Weighted Anderson clusters for the spin-(1, ½) Heisenberg two-leg ladder

Each cell n ∈ ℤ has spins aₙ and bₙ of lengths 1 and ½ (ħ = 1), and

H = Σₙ [aₙ·aₙ₊₁ + bₙ·bₙ₊₁ − aₙ·bₙ].

Bound the ground-state energy per cell, e, by sharing each coupling among its copies in a finite cluster, equally and then optimally.

Gaps and percentage ranges come from the printed, rounded bounds, and the ranges are rounded outwards (lower ends down, upper ends up).

If the translates of K add up to H, then e is at least K's lowest level. All bounds are verified and rounded outwards. On the consecutive sites a₁, b₁, a₂, b₂ (written a₁…b₂), equal shares give

K = a₁·a₂ + b₁·b₂ − (1/2) (a₁·b₁ + a₂·b₂).

For total spin 0, with a₁ + b₁ of length ½ or 3/2, the matrix is [[−5/12, −2√2/3], [−2√2/3, −31/12]]. The sectors of K begin at −(6 + √33)/4 ≈ −2.9361 for total spin 0 (2 multiplets), −2.184 for 1 (4), −1.093 for 2 (3) and 0.75 for 3 (1). So e ≥ −2.937.

On a₁…b₃, equal shares give

K = (1/2) (a₁·a₂ + a₂·a₃ + b₁·b₂ + b₂·b₃) − (1/3) (a₁·b₁ + a₂·b₂ + a₃·b₃).

The sectors of K begin at −1.878 for total spin ½ (13 multiplets), −2.3351 for 3/2 (17), −1.604 for 5/2 (12), −0.640 for 7/2 (5) and 0.75 for 9/2 (1). So e ≥ −2.336.

The lowest multiplet has ⟨a₁·b₁⟩ = 0.43, ⟨a₂·b₂⟩ = 0.38 and ⟨a₃·b₃⟩ = 0.43. To first order, moving part of a negative coupling to a copy with a lower mean raises the level. Optimizing and rounding gives

K = 0.5 a₁·a₂ + 0.5 a₂·a₃ + 0.5 b₁·b₂ + 0.5 b₂·b₃ + 0.1 a₁·b₁ − 1.2 a₂·b₂ + 0.1 a₃·b₃.

The sectors of K begin at −2.253 for total spin ½, −2.3024 for 3/2, −1.580 for 5/2, −0.617 for 7/2 and 0.75 for 9/2. So e ≥ −2.303. This cluster's −2.302 in the table below uses the shares before rounding.

Matrix-product states of bond dimension χ give e ≤ −2.005 (χ = 2), −2.136 (χ = 4), −2.163 (χ = 8), −2.177 (χ = 16), −2.179 (χ = 32) and −2.180 (χ = 48). For 9 of the 15 clusters tried, picked by their results, the table has the lower bound with equal shares, that level's total spin, and the bound with optimized shares. A gap is the distance to −2.180 as a fraction of |e| ≈ 2.180.

cluster | spins | states | equal shares | total spin | gap | optimized | gap | time
a₁…b₂ | 4 | 36 | −2.937 | 0 | 35% | −2.937 | 35% | 0.01 s
a₁…a₃ | 5 | 108 | −2.474 | 1 | 13% | −2.469 | 13% | 0.01 s
a₁…b₃ | 6 | 216 | −2.336 | 3/2 | 7.2% | −2.302 | 5.6% | 0.03 s
a₁…a₄ | 7 | 648 | −2.356 | ½ | 8.1% | −2.295 | 5.3% | 0.09 s
a₁…b₄ | 8 | 1296 | −2.366 | 0 | 8.5% | −2.294 | 5.2% | 0.2 s
b₁…b₅ | 9 | 2592 | −2.329 | ½ | 6.8% | −2.278 | 4.5% | 0.3 s
a₁…a₅ | 9 | 3888 | −2.295 | 1 | 5.3% | −2.245 | 3.0% | 0.5 s
a₁…b₅ | 10 | 7776 | −2.269 | 3/2 | 4.1% | −2.227 | 2.2% | 0.5 s
b₁…b₆ | 11 | 15552 | −2.275 | 1 | 4.4% | −2.227 | 2.2% | 3 s

So −2.227 ≤ e ≤ −2.180. The lower bound comes from the row a₁…b₅, whose shares are listed below. The cluster b₁…b₅, which cuts a₁·a₂, b₀·b₁, a₁·b₁ on the left and a₅·a₆, b₅·b₆ on the right, leaves an optimized gap of 0.098, which is 1.5 times the 0.065 of a₁…a₅, which cuts a₀·a₁, b₀·b₁ on the left and a₅·a₆, b₄·b₅, a₅·b₅ on the right. On b₁…b₅ optimizing gains 0.051. With the rest kept equal, reweighting aₙ·aₙ₊₁ and bₙ·bₙ₊₁ alone recovers 73% of the unrounded gain; aₙ·bₙ alone, 13% (separate gains need not add up).

On a₁…b₅, the rounded shares below, listed from left to right, prove e ≥ −2.227. At the optimum, some state of the lowest level gives all copies of a term one mean. The means are uncertified.

term | copies' means at equal shares | new shares | common mean at the optimum | trial state
aₙ·aₙ₊₁ | −1.54, −1.30, −1.30, −1.54 | 0.16, 0.34, 0.34, 0.16 | −1.391 | −1.346
bₙ·bₙ₊₁ | −0.48, −0.38, −0.38, −0.48 | 0.19, 0.31, 0.31, 0.19 | −0.399 | −0.396
aₙ·bₙ | 0.44, 0.41, 0.43, 0.41, 0.44 | 0.06, −0.4, −0.32, −0.4, 0.06 | 0.436 | 0.438

The classical energy is −1.75, so fluctuations deepen it by 24.5 to 27.3%. Linear spin-wave theory gives −2.1367, above [−2.227, −2.180].

With coupling J on aₙ·bₙ, the cluster a₁…b₃ has these rounded best shares. The upper bounds use χ ≤ 16.

J | equal-share bound | shares of aₙ·aₙ₊₁ | bₙ·bₙ₊₁ | aₙ·bₙ | e ≥ | e ≤
−0.25 | −2.062 | 0.5, 0.5 | 0.5, 0.5 | 0.05, −0.35, 0.05 | −2.033 | −1.885
−0.5 | −2.142 | 0.5, 0.5 | 0.5, 0.5 | 0.09, −0.68, 0.09 | −2.105 | −1.970
−1.5 | −2.552 | 0.5, 0.5 | 0.5, 0.5 | 0.1, −1.7, 0.1 | −2.527 | −2.403
−2 | −2.780 | 0.5, 0.5 | 0.5, 0.5 | 0, −2, 0 | −2.760 | −2.638